17 strictly correlated electrons in a super-Gaussian cloud with a dome-shaped core

In continuous three-dimensional space, 17 electrons have a density ρ that is the sum of a part ∝ (1 − r²/4)^(3/2) for r < 2, holding 2, and a part ∝ exp(−r³/125), holding 15. Pairs at distance d repel with w = 1/d. V is the least mean repulsion of any plan, a joint distribution of the 17 positions with density ρ.

Bounds on V are rounded outwards (lower ones down, upper ones up), and percentages come from the printed numbers unless stated otherwise.

A first bound uses only ∫r²ρ ≈ 2·1.5 + 15·22.57 ≈ 341.6. As Σ_{i<j} d² = 17Σ|r_i|² − |Σr_i|², the mean d² of the 136 pairs is at most (1/8)·341.6 = 42.70, and since w is falling and convex in d², V is at least 136 times w at that d²: V ≥ 20.8.

Upper bounds. The mean number N(r) within r is 1, 2, … at r = 1.10, 1.51, 2.05, 2.62, 3.03, 3.38, 3.70, 4.00, 4.28, 4.57, 4.86, 5.16, 5.49, 5.86, 6.32, 6.97. Cut ρ into 1700 thin shells of equal weight, deal them into 100 equally likely configurations, optimize each one's angles and rotate it at random. Placing electrons at N(r) = t, 1 + t, 2 + t, … for 0 < t < 1 gives V ≤ 25.7756, the zigzag t, 2 − t, 2 + t, 4 − t, 4 + t, … gives 25.7374, and annealing the deal gives 25.7275 (9 s).

Lower bounds. Suppose w ≥ g = u(r) + u(r′) + Σ_{l≤L} K_l(r, r′) P_l(cos θ) at all radii and mutual angles θ, where each kernel K_l is positive semidefinite. Summed over all pairs and self-pairs, its term is a sum of squared multipole moments, which average at least those of ρ (zero for l > 0). So V ≥ 16∫ρu + ½∬ρρK₀ − ½Σ∫ρK_l(r, r). A semidefinite program finds g in 20 radial splines, and interval arithmetic checks it everywhere, lowering it slightly where needed. Gaps to the best plan are relative to its repulsion:
L | unknowns | V ≥ | gap | time | g at r = r′ = 4.1
0 | 210 | 18.9429 | 26% | 5 s | 0.122
1 | 420 | 24.2669 | 5.7% | 9 s | 0.172 + 0.075 cos θ
2 | 630 | 25.2616 | 1.8% | 11 s | 0.188 + 0.100 cos θ + 0.034 P₂
3 | 840 | 25.6427 | 0.33% | 13 s | 0.199 + 0.120 cos θ + 0.057 P₂ + 0.020 P₃
4 | 1050 | 25.7036 | 0.093% | 15 s | 0.203 + 0.128 cos θ + 0.069 P₂ + 0.029 P₃ + 0.008 P₄
6 | 1470 | 25.7046 | 0.089% | 24 s | 0.203 + 0.129 cos θ + 0.070 P₂ + 0.030 P₃ + 0.008 P₄
Terms of g under 0.0005 in size are left out.

So 25.7046 ≤ V ≤ 25.7275. What follows is uncertified. In the best plan, multipole fluctuations account for 4% of the unrounded gap (l = 0), 8% (l = 1), 5% (l = 2), 9% (l = 3), 6% (l = 4) and 2% (l = 6). The rest is any other l, w − g on the plan's pairs, and discretization.

The bound's derivative approximates the Kantorovich potential v = δV/δρ; a trap −v would balance the repulsion. The last three columns are averages over the best plan, for an electron at r and for the count within r:
r | N(r) | ρ | v − v(8.1) | r² × outward force | distance to nearest neighbour | count's variance
0.61 | 0.20 | 0.20 | 2.90 | 0.12 | 2.0 | 0.2
0.9 | 0.60 | 0.17 | 2.79 | 0.34 | 2.0 | 0.2
1.7 | 2.43 | 0.057 | 2.40 | 1.52 | 2.1 | 0.4
2.7 | 4.19 | 0.024 | 1.88 | 3.61 | 2.8 | 0.2
3.3 | 5.75 | 0.021 | 1.59 | 5.20 | 3.0 | 0.8
3.9 | 7.67 | 0.018 | 1.32 | 6.74 | 3.4 | 0.7
4.4 | 9.41 | 0.014 | 1.11 | 7.95 | 3.6 | 0.5
4.9 | 11.15 | 0.011 | 0.911 | 9.04 | 4.0 | 1.1
5.4 | 12.74 | 0.0081 | 0.731 | 10.01 | 4.4 | 1.1
6.1 | 14.56 | 0.0047 | 0.504 | 11.24 | 4.6 | 0.5
7.4 | 16.41 | 0.0011 | 0.154 | 13.00 | 5.3 | 0.5
8.1 | 16.79 | 0.00041 | 0 | 13.52 | 5.8 | 0.2

How closely the rounded series for g follow w at r = r′ = 4.1 (rounded and not yet lowered, they can slightly exceed it):
θ | w | L = 1 | L = 2 | L = 4 | L = 6
15° | 0.934 | 0.244 | 0.315 | 0.418 | 0.420
30° | 0.471 | 0.237 | 0.296 | 0.367 | 0.368
45° | 0.319 | 0.225 | 0.267 | 0.302 | 0.303
60° | 0.244 | 0.210 | 0.234 | 0.243 | 0.243
75° | 0.200 | 0.191 | 0.200 | 0.200 | 0.199
90° | 0.172 | 0.172 | 0.171 | 0.172 | 0.171
105° | 0.154 | 0.153 | 0.149 | 0.153 | 0.153
120° | 0.141 | 0.135 | 0.134 | 0.141 | 0.141
150° | 0.126 | 0.107 | 0.123 | 0.126 | 0.125
180° | 0.122 | 0.097 | 0.122 | 0.123 | 0.122

Each program's dual is a relaxed pair distribution. In any plan 17 + 2⟨Σ_{i<j} P_l(cos θ)⟩ is a mean square, but these distributions need to keep it nonnegative only for l ≤ L:
l | L = 1 | L = 2 | L = 4 | L = 6 | plan
1 | 0.03 | 0.1 | 0.2 | 0.2 | 0.1
2 | −113 | 1.3 | 0.4 | 0.3 | 0.5
3 | 39 | −107 | 4 | 4 | 5
4 | 109 | 110 | 7 | 6 | 4
5 | −10 | 7 | −2.4 | 2.3 | 5
6 | −50 | 83 | 71 | 69 | 64